Weighted cluster bounds for the Hubbard model with correlated hopping on a chain with triangles, pentagons and three sites per cell at n = 1

Spin-½ electrons move on an infinite one-dimensional lattice with sites A, B and C in each cell. Each cell's bonds, with the far end's cell offset in brackets, are of five types:
  α: A–B
  β: B–C
  γ: A–C(1)
  δ: B–C(1)
  ζ: C–A(1)
Coordination numbers are 3 for A and B, and 4 for C.

  H = Σ_bonds [−t T_ij + κ(X_ij + X_ji)] + Σ_sites U d_i,

with T_ij = Σ_σ (c†_iσ c_jσ + h.c.), n_i = n_i↑ + n_i↓, d_i = n_i↑ n_i↓ and X_ij = Σ_σ (c†_iσ c_jσ + h.c.) n_i,−σ. Here t = 1, κ = 0.6 and U = 6. There is n = 1 electron per site, and e is the ground-state energy per site. How well do clusters of 2 to 7 sites bound e from below?

Bounds are rounded outwards (lower ones down, upper ones up), and levels are rounded down unless marked “about”. Unless stated otherwise, gaps and percentages come from the printed numbers.

Single bonds. Sharing each site's terms equally among its bonds writes H − μ Σ n_i, with μ = 3, as a sum of two-site operators h.
  α, 1 per cell (1 = A, 2 = B): h = −T_12 + 0.6(X_12 + X_21) + 2(d_1 + d_2) − (n_1 + n_2). With N = 0 to 4 electrons the lowest levels are 0, −2, −1 − 0.2√41 ≥ −2.2807, −1.2 and 0.
  β, 1 per cell (1 = B, 2 = C): h = −T_12 + 0.6(X_12 + X_21) + 2 d_1 + 1.5 d_2 − n_1 − 0.75 n_2. The levels are 0, −0.875 − 0.125√65 ≥ −1.8828, −0.875 − 0.025√2249 ≥ −2.0606, −0.875 − 0.025√89 ≥ −1.1109 and 0.
  γ, 1 per cell (1 = A, 2 = C): the same h as β.
  δ, 1 per cell (1 = B, 2 = C): the same h as β.
  ζ, 1 per cell (1 = C, 2 = A): h = −T_12 + 0.6(X_12 + X_21) + 1.5 d_1 + 2 d_2 − 0.75 n_1 − n_2. The levels are 0, −0.875 − 0.125√65 ≥ −1.8828, −0.875 − 0.025√2249 ≥ −2.0606, −0.875 − 0.025√89 ≥ −1.1109 and 0.
A cell has ⟨Σ n_i⟩ = 3, so e ≥ [−2.2807 − 2.0606 − 2.0606 − 2.0606 − 2.0606 + 3 × 3]/3 = −0.5077.

Upper bounds come from trial states. Uncorrelated sites, filled at random so as to minimize just the on-site terms, have energy 0. A Hartree–Fock state (local spins up to 0.49, a net spin of 0.08 per site) gives e ≤ −0.0699. Matrix-product states of bond dimension 16, 40 and 100 give e ≤ −0.0867, −0.0896 and −0.0901. A gap is the distance from a lower bound to −0.0901, relative to the energy 0.0901 gained over the uncorrelated sites.

Anderson's clusters. Averaging a ground state over the lattice's symmetries keeps its energy and gives equivalent terms equal means. So if a cluster operator h has the same total coefficient, for each type of term, as one cell of H − μ Σ n_i, then 3e − 3μ = ⟨h⟩, which is at least the lowest level λ of h over all sectors of particle number and Sᶻ. Each bound has its own best μ, and a cluster's means refer to a mixture of the lowest states of h with the right density. Several clusters (I, II, …) may share h, and then their λ add. In equal sharing, each of them counts once for every symmetric copy that it has per cell. The table gives the lower bound on e when each total is shared equally, and when the shares are optimized. Sites are named by position, so B1 is site B of cell 1.
row | sites | shape | bonds | largest sector | equal weights | optimized | gap | seconds
(a) | A0 B0 C1; B0 C0 A1 | triangle; path | 1α 1γ 1δ; 1β 1ζ | 9 | −0.1871 | −0.1858 | 106% | 0.1
(b) | A0 B0 C0 C1; C0 A1 B1 C2 | triangle, one dangling site; triangle, one dangling site | 1α 1β 1γ 1δ; 1α 1γ 1δ 1ζ | 36 | −0.2365 | −0.1587 | 76% | 0.3
(c) | A0 B0 C0 A1 C1 | triangle, two dangling sites | 1α 1β 1γ 1δ 1ζ | 100 | −0.1674 | −0.1635 | 81% | 0.2
(d) | C0 A1 B1 C1 C2 | triangle, two dangling sites | 1α 1β 1γ 1δ 1ζ | 100 | −0.1557 | −0.1544 | 71% | 0.1
(e) | A0 B0 C0 A1 B1 C1 | triangle, 5-ring | 2α 2β 1γ 1δ 1ζ | 400 | −0.1769 | −0.1577 | 75% | 0.9
(f) | A0 B0 C0 B1 C1 A2 | triangle, three dangling sites | 1α 2β 1γ 1δ 1ζ | 400 | −0.1740 | −0.1254 | 39% | 0.9
(g) | A0 B0 C0 A1 B1 C1 C2 | two triangles, 5-ring | 2α 2β 2γ 2δ 1ζ | 1225 | −0.1518 | −0.1230 | 37% | 3
With equal weights (b), (e) and (f) each lose to some smaller cluster. Optimized, (f) with 6 sites beats every equal-weight row. At equal size, optimized (f) beats (e) despite having fewer bonds.

Number the sites as listed, from 1. Row (c) has bonds α 12, β 23, γ 15, δ 25, ζ 34. Its optimized weights, at μ = 3.324, round to
  h = −T_12 − T_23 − T_15 − T_25 − T_34 + 0.6 X_12 + 0.6 X_21 + 0.6 X_23 + 0.6 X_32 + 0.6 X_15 + 0.6 X_51 + 0.6 X_25 + 0.6 X_52 + 0.6 X_34 + 0.6 X_43 + 4.048 d_1 + 1.952 d_4 + 6 d_2 + 4.37 d_3 + 1.63 d_5 − 2.661 n_1 − 0.663 n_4 − 3.324 n_2 − 1.873 n_3 − 1.451 n_5.
With 0, 1, 2, … electrons the lowest levels are about 0.00, −4.86, −7.92, −9.94, −10.463, −10.462, −10.24, −8.81, −7.33, −4.79, −1.94. The proved minimum gives e ≥ [−10.4627 + 3.324 × 3]/3 ≥ −0.1636. A separate certificate, not shown, has less rounded coefficients, and its own minimum over all particle numbers gives −0.1635.

Row (d) has bonds α 23, β 34, γ 25, δ 35, ζ 12. Its optimized weights, at μ = 3.44, round to
  h = −T_23 − T_34 − T_25 − T_35 − T_12 + 0.6 X_23 + 0.6 X_32 + 0.6 X_34 + 0.6 X_43 + 0.6 X_25 + 0.6 X_52 + 0.6 X_35 + 0.6 X_53 + 0.6 X_12 + 0.6 X_21 + 6 d_2 + 6 d_3 + 2.03 d_1 + 2.03 d_4 + 1.94 d_5 − 3.44 n_2 − 3.44 n_3 − 0.97 n_1 − 0.97 n_4 − 1.5 n_5.
The levels are about 0.00, −5.21, −8.61, −9.85, −10.59, −10.783, −10.29, −9.11, −7.98, −5.46, −2.64. The proved minimum gives e ≥ [−10.7832 + 3.44 × 3]/3 = −0.1544.

Row (f) has bonds α 12, β 23 45, γ 15, δ 25, ζ 56. In its certificate, at μ = 4.07, h is the sum over rows of the coefficient times the average of the operators.
operators | equal share | mean at equal shares (uncertified) | optimized coefficient, rounded
T_ij on β bonds, total −1:
  T_23 | 1/2 | 0.24 | −0.39
  T_45 | 1/2 | 0.22 | −0.61
d_i on A, total 6:
  d_1 | 1/2 | 0.03 | 3.17
  d_6 | 1/2 | 0.07 | 2.83
d_i on B, total 6:
  d_2 | 1/2 | 0.03 | 5.82
  d_4 | 1/2 | 0.01 | 0.18
d_i on C, total 6:
  d_3 | 1/2 | 0.01 | 0.01
  d_5 | 1/2 | 0.04 | 5.99
X_ij on β bonds with i on B, total 0.6:
  X_23 | 1/2 | 0.11 | 0.24
  X_45 | 1/2 | 0.13 | 0.36
X_ij on β bonds with i on C, total 0.6:
  X_32 | 1/2 | 0.13 | 0.18
  X_54 | 1/2 | 0.09 | 0.42
n_i on A, total −4.07:
  n_1 | 1/2 | 0.99 | −2.49
  n_6 | 1/2 | 1.04 | −1.58
n_i on B, total −4.07:
  n_2 | 1/2 | 0.98 | −3.93
  n_4 | 1/2 | 1.00 | −0.14
n_i on C, total −4.07:
  n_3 | 1/2 | 1.00 | −0.03
  n_5 | 1/2 | 0.98 | −4.04
The terms that leave no choice add −T_12 − T_15 − T_25 − T_56 + 0.6 X_12 + 0.6 X_21 + 0.6 X_15 + 0.6 X_51 + 0.6 X_25 + 0.6 X_52 + 0.6 X_56 + 0.6 X_65.
The levels are about 0.00, −5.77, −9.68, −11.47, −12.561, −12.586, −12.586, −12.588, −12.538, −11.82, −10.55, −8.63, −6.42. The proved minimum gives e ≥ [−12.5876 + 4.07 × 3]/3 ≥ −0.1259. A separate certificate with less rounded coefficients gives −0.1254. Equal weights let ⟨n_6⟩ exceed ⟨n_1⟩ by 0.05, and the optimum brings both to about 0.99.

Reweighting (f) gains 0.0486, or 58% of its gap at equal weights. By the unrounded bounds of separate runs, reweighting only d_i gives 18% of that gain, only n_i gives 13%, only X_ij gives 1% and only T_ij gives under 1%. Reweighting all but d_i gives 14%, all but n_i gives 34%, all but X_ij gives 99% and all but T_ij gives over 99%.

The gap 0.0353 of (f) splits among the terms of H by the difference of their uncertified means:
term | coefficient per site | mean in the bound | in the best trial state | part of the gap
T_ij on α bonds | −1/3 | 0.5549 | 0.3130 | 0.081
T_ij on β bonds | −1/3 | 0.3248 | 0.4068 | −0.027
T_ij on γ bonds | −1/3 | 0.2356 | 0.2316 | 0.001
T_ij on δ bonds | −1/3 | 0.1042 | 0.0859 | 0.006
T_ij on ζ bonds | −1/3 | 0.6577 | 0.3077 | 0.117
d_i on A | 2 | 0.0144 | 0.0129 | −0.003
d_i on B | 2 | 0.0181 | 0.0138 | −0.009
d_i on C | 2 | 0.0313 | 0.0172 | −0.028
X_ij on α bonds with i on A | 0.2 | 0.2625 | 0.1498 | −0.023
X_ij on α bonds with i on B | 0.2 | 0.2818 | 0.1617 | −0.024
X_ij on β bonds with i on B | 0.2 | 0.1626 | 0.2077 | 0.009
X_ij on β bonds with i on C | 0.2 | 0.1560 | 0.2017 | 0.009
X_ij on γ bonds with i on A | 0.2 | 0.1030 | 0.1102 | 0.001
X_ij on γ bonds with i on C | 0.2 | 0.1304 | 0.1228 | −0.002
X_ij on δ bonds with i on B | 0.2 | 0.0445 | 0.0440 | −0.0001
X_ij on δ bonds with i on C | 0.2 | 0.0627 | 0.0482 | −0.003
X_ij on ζ bonds with i on C | 0.2 | 0.3675 | 0.1516 | −0.043
X_ij on ζ bonds with i on A | 0.2 | 0.2923 | 0.1554 | −0.027

Result: −0.1230 ≤ e ≤ −0.0901, a gap of 37%. The lower bound comes from row (g), by a separate certificate that is not shown. The best mean-field energy found, −0.0699, is too high by 0.0202 to 0.0531.